Exactly solvable pieces for the spin-1/2 Heisenberg model on the triangle-decorated triakis triangular lattice, J = (1, 1, 1, 1, 1)

Spins 1/2 sit on the infinite triakis triangular lattice with an extra site joined to both ends of every bond. Its 2D cell has twelve sites (A, B1, B2, C1 to C3, D1 to D6), and A(1,0) is A shifted by (1,0) cells. Each cell's 27 bonds form five symmetry classes:
class 1, J₁ = 1: A–A(1,0), A–A(0,1), A–A(1,−1) (original bonds, making a connected net)
class 2, J₂ = 1: A–C1, A–C1(1,0), A–C2, A–C2(0,−1), A–C3, A–C3(1,−1) (making a connected net)
class 3, J₃ = 1: A–B1, A–B1(−1,0), A–B1(0,−1), A–B2, A–B2(1,0), A–B2(0,1) (original bonds, making a connected net)
class 4, J₄ = 1: A–D1, A–D2, A–D3(−1,0), A–D4, A–D5(1,0), A–D6 (making six-arm stars)
class 5, J₅ = 1: B1–D2, B1–D3, B1–D4(0,1), B2–D1, B2–D5, B2–D6(0,−1) (making three-arm stars)
H = Σ J Sᵢ·Sⱼ counts each bond once, with ħ = 1. Bound the ground-state energy per site, e.

Decimal bounds are rounded outwards (lower ones down, upper ones up). Gaps and percentages come from the printed numbers.

Let cₖ be the mean of ⟨S·S⟩ over class k. The classes have 1/4, 1/2, 1/2, 1/2 and 1/2 bonds per site, so e = (1/4)c₁ + (1/2)c₂ + (1/2)c₃ + (1/2)c₄ + (1/2)c₅. An operator inequality on a small piece, averaged over its symmetry copies, constrains c₁, c₂, c₃, c₄ and c₅ in any state. Minimizing e under such constraints gives a lower bound. A piece's sites are numbered as listed, and a sum of spins shares its letter with its quantum number.

Single bonds allow −3/4 ≤ c₁, c₂, c₃, c₄, c₅ ≤ 1/4, so e ≥ −27/16, with the optimum c = (−3/4, −3/4, −3/4, −3/4, −3/4).

Stars.
(a) On the six-arm star {B1, A, D2, D3, A(1,0), A(0,1), D4(0,1)}, K = S₂+…+S₇ and T = S₁+K give S₁·K = (1/2)T(T+1) − (1/2)K(K+1) − 3/8, with minimum −2 at (K, T) = (3, 5/2) (next −3/2 at (2, 3/2), then −1 at (1, 1/2)). Its bonds 1–2, 1–5, 1–6 (class 3) and 1–3, 1–4, 1–7 (class 5) give 3c₃ + 3c₅ ≥ −2, which the last optimum's −9/2 violates.
(b) On the twelve-arm star {A, C1, C2, C3, D1, D2, D4, D6, C1(1,0), C2(0,−1), D3(−1,0), D5(1,0), C3(1,−1)}, K = S₂+…+S₁₃ and T = S₁+K give S₁·K = (1/2)T(T+1) − (1/2)K(K+1) − 3/8, with minimum −7/2 at (K, T) = (6, 11/2) (next −3 at (5, 9/2), then −5/2 at (4, 7/2)). Its six class-2 and six class-4 bonds give 6c₂ + 6c₄ ≥ −7/2, which the last optimum's −9 violates.
(c) On the 18-arm star {A, C1, C2, C3, D1, D2, D4, D6, A(1,0), A(−1,0), A(0,1), A(0,−1), C1(1,0), C2(0,−1), D3(−1,0), D5(1,0), A(1,−1), A(−1,1), C3(1,−1)}, K = S₂+…+S₁₉ and T = S₁+K give S₁·K = (1/2)T(T+1) − (1/2)K(K+1) − 3/8, with minimum −5 at (K, T) = (9, 17/2) (next −9/2 at (8, 15/2), then −4 at (7, 13/2)). Its six class-1, six class-2 and six class-4 bonds give 6c₁ + 6c₂ + 6c₄ ≥ −5, which the last optimum's −27/2 violates.
By (a), (b) and (c), e = (1/6)(3c₃ + 3c₅) + (1/24)(6c₂ + 6c₄) + (1/24)(6c₁ + 6c₂ + 6c₄) ≥ −1/3 − 7/48 − 5/24 = −11/16, now at c = (−1/4, −1/4, −1/4, −1/3, −5/12).

Simplices.
(d) On the triangle {A, C1, A(−1,0)}, T = S₁+S₂+S₃ gives S₁·S₂ + S₁·S₃ + S₂·S₃ = (1/2)T(T+1) − 9/8, with minimum −3/4 at T = 1/2 (next 3/4 at 3/2). Its bonds 1–3 (class 1) and 1–2, 2–3 (class 2) give c₁ + 2c₂ ≥ −3/4, which the last optimum's −3/4 just meets.
(e) The triangle {A, B1, D2} has the levels of (d). Its bonds 1–2 (class 3), 1–3 (class 4) and 2–3 (class 5) give c₃ + c₄ + c₅ ≥ −3/4, which the last optimum's −1 violates.
By (d) and (e), e = (1/4)(c₁ + 2c₂) + (1/2)(c₃ + c₄ + c₅) ≥ −3/16 − 3/8 = −9/16, now at c = (−1/4, −1/4, −1/4, −1/3, −1/6).

Complete multipartite pieces gain nothing, as c = (−1/4, −1/4, −1/4, −1/3, −1/6) still satisfies all 15 inequalities kept for these pieces, which aren't listed here.

Pieces with weighted inner bonds.
(f) On the 5-site piece {A, A(1,0), A(0,1), C1(1,0), A(1,−1)}, K = S₁+S₂, L = S₃+S₄+S₅ and T = K+L give 2K·L + 5S₁·S₂ = T(T+1) − L(L+1) + (3/2)K(K+1) − 15/4, with minimum −15/4 at (K, L, T) = (0, 1/2, 1/2), (0, 3/2, 3/2) and (1, 3/2, 1/2) (next −3/4 at (1, 1/2, 1/2) and (1, 3/2, 3/2)). Its bonds 1–2, 1–3, 1–5, 2–3, 2–5 (class 1) and 1–4, 2–4 (class 2), counted with their weights, give 13c₁ + 4c₂ ≥ −15/4, which the last optimum's −17/4 violates.
(g) On the three-triangle windmill {B1, A, D2, D3, A(1,0), A(0,1), D4(0,1)}, K = S₂+S₃, L = S₄+S₅, M = S₆+S₇, N = K+L+M and T = S₁+N give 2S₁·N + S₆·S₇ + S₄·S₅ + S₂·S₃ = T(T+1) − N(N+1) + (1/2)M(M+1) + (1/2)L(L+1) + (1/2)K(K+1) − 3, with minimum −13/4 at (K, L, M, N, T) = (0, 0, 1, 1, 1/2), (0, 1, 1, 2, 3/2) and (1, 1, 1, 3, 5/2) (next −9/4), up to swapping like groups of sites. Its bonds 1–2, 1–5, 1–6 (class 3), 2–3, 4–5, 6–7 (class 4) and 1–3, 1–4, 1–7 (class 5), counted with their weights, give 6c₃ + 3c₄ + 6c₅ ≥ −13/4, which the last optimum's −7/2 violates.
By (b), (d), (f) and (g), e = (1/24)(6c₂ + 6c₄) + (9/88)(c₁ + 2c₂) + (1/88)(13c₁ + 4c₂) + (1/12)(6c₃ + 3c₄ + 6c₅) ≥ −7/48 − 27/352 − 15/352 − 13/48 = −283/528, now at c = (−9/44, −3/11, −3/22, −41/132, −1/4).

Trial states give upper bounds.
Point the spins in a plane, with A at 0°, B1 at 120°, B2 at 240°, C1 at 180°, C2 at 120°, C3 at 120°, D1 at 120°, D2 at 240°, D3 at 240°, D4 at 120°, D5 at 120°, D6 at 240°, and turn them by 0° and 240° per cell along the two axes. Then c₁ = (1/12)cos 0° + (1/6)cos 120°, c₂ = (1/6)cos 120° + (1/12)cos 180°, c₃ = (1/4)cos 120°, c₄ = (1/4)cos 120° and c₅ = (1/4)cos 120°, so e ≤ −13/48 < −0.2708.
Put B2, C1, C2, C3, D2, D3 and D4 down and A, B1, D1, D5 and D6 up in every cell. Then 0 of 3, 6 of 6, 3 of 6, 3 of 6 and 6 of 6 bonds are antiparallel, so c = (1/4, −1/4, 0, 0, −1/4) and e ≤ −3/16 = −0.1875.
On each antiparallel bond of class 2, 4 or 5, with i up and j down, now apply exp(−2iθ SˣᵢSʸⱼ), and write s = sin θ, u = cos θ. These gates commute, and a partner of spin S shortens a site's mean spin by u^(2S). Summing 2S over a site's partners gives m = 9 (A), 3 (B1, B2), 2 (C1, C2, C3, D2, D3, D4) and 1 (D1, D5, D6). With g = uᵐ⁻¹, a gated bond's ⟨S·S⟩ is multiplied by gᵢgⱼ + s(gᵢ + gⱼ), and any other's by u^(2S) for each partner that its ends don't share:
  c₁ = (1/4)u¹⁶
  c₂ = −(1/4)u⁹ − (1/4)su − (1/4)su⁸
  c₃ = (1/8)u¹⁰ − (1/8)u¹²
  c₄ = −(1/8)u⁹ + (1/8)u¹⁰ − (1/8)su − (1/8)su⁸
  c₅ = −(1/8)u² − (1/8)u³ − (1/8)s − (1/8)su − (1/4)su²
At s = 0.41, c ≈ (0.0573, −0.2518, 0.0084, −0.0761, −0.3821) and e ≤ −0.3364.
Or isolate the two-arm star {A, C1, C2} and the three-arm stars {B1, D2, D3, D4(0,1)} and {B2, D1, D5, D6(0,−1)}, repeated in every cell, and leave the other spin unpolarized. Rotation-averaged ground states make all other bonds vanish. On {A, C1, C2}, K = S₂+S₃ and T = S₁+K give S₁·K = (1/2)T(T+1) − (1/2)K(K+1) − 3/8, with minimum −1 at (K, T) = (1, 1/2). On {B1, D2, D3, D4(0,1)}, K = S₂+S₃+S₄ and T = S₁+K give S₁·K = (1/2)T(T+1) − (1/2)K(K+1) − 3/8, with minimum −5/4 at (K, T) = (3/2, 1). So e ≤ (−1 − 2 × 5/4)/12 = −7/24 < −0.2916.

Each row keeps the pieces above it, except in the last column. Gaps run from the exact fractions above to the −0.3364 of the gated state, relative to its magnitude.
pieces added | inequalities kept for these pieces (the strongest for each left side) | e ≥ | gap | e ≥ from these and single bonds
single bonds | 10 | −1.6875 | 402% | −1.6875
stars | 22 | −0.6875 | 104% | −0.6875
simplices | 5 | −0.5625 | 67% | −0.5625
complete multipartite pieces | 15 | −0.5625 | 67% | −1.3125
pieces with weighted inner bonds | 106 | −0.5360 | 59% | −0.7500
The last column also rests on:
  c₁ + c₃ + c₄ + c₅ ≥ −2, from equal weights on the square {A, B1, D2, A(1,0)} (opposite corners first)
  2c₂ + 2c₃ ≥ −2, from equal weights on the square {A, A(1,0), B1, C1(1,0)} (opposite corners first)
  4c₁ + 2c₂ ≥ −3/2, from weights 2 (3–4) and 1 (1–3, 1–4, 2–3, 2–4) on the braced square {A(0,1), C1(1,0), A, A(1,0)}
  2c₃ + 2c₄ + 2c₅ ≥ −3/2, from weights 1 (1–2, 1–3, 1–4, 1–5, 2–3, 4–5) on the bow tie {B1, A, D2, D3, A(1,0)}
  for complete multipartite pieces, e = (1/4)c₂ + (1/4)c₄ + (1/4)c₅ + (1/4)(c₁ + c₃ + c₄ + c₅) + (1/8)(2c₂ + 2c₃) ≥ −3/16 − 3/16 − 3/16 − 1/2 − 1/4 = −21/16
  for pieces with weighted inner bonds, e = (3/8)c₂ + (1/16)(4c₁ + 2c₂) + (1/4)(2c₃ + 2c₄ + 2c₅) ≥ −9/32 − 3/32 − 3/8 = −3/4
Of the inequalities kept in all rows together, 137 aren't printed above, as no bound in the table needs them.

So −0.5360 ≤ e ≤ −0.3364. The gated state leaves slack 1.5326 in (b), 0.3037 in (d), 3.4877 in (f) and 0.7795 in (g). Multiplied by 1/24, 9/88, 1/88 and 1/12, that is 32.0%, 15.6%, 19.9% and 32.5% of the gap of 0.1996. With e ≤ −0.3364, single bonds and the lettered inequalities force c₁ ≥ −0.366; c₂ ≥ −0.500.

Varying J₂ alone also uses:
  6c₂ ≥ −2, from equal weights on the six-arm star {A, C1, C2, C3, C1(1,0), C2(0,−1), C3(1,−1)}
  6c₄ ≥ −2, from equal weights on the six-arm star {A, D1, D2, D4, D6, D3(−1,0), D5(1,0)}
  15c₁ ≥ −13/4, from weights 2 (1–2, 1–3, 1–4, 1–5, 1–6, 1–7) and 1 (2–3, 4–5, 6–7) on the three-triangle windmill {A, A(1,0), A(0,1), A(−1,0), A(−1,1), A(0,−1), A(1,−1)}
The bound is then a broken line:
J₂ | optimal c | e ≥
0 to 2/13 | (−13/60, −7/30, −2/15, −1/3, −29/120) | −49/120 − (7/60)J₂
2/13 to 17/26 | (−11/52, −1/4, −7/52, −1/3, −25/104) | −127/312 − (1/8)J₂
17/26 to 3/2 | (−9/44, −3/11, −3/22, −41/132, −1/4) | −211/528 − (3/22)J₂
3/2 to 2 | (−1/12, −1/3, −1/4, −1/4, −1/6) | −17/48 − (1/6)J₂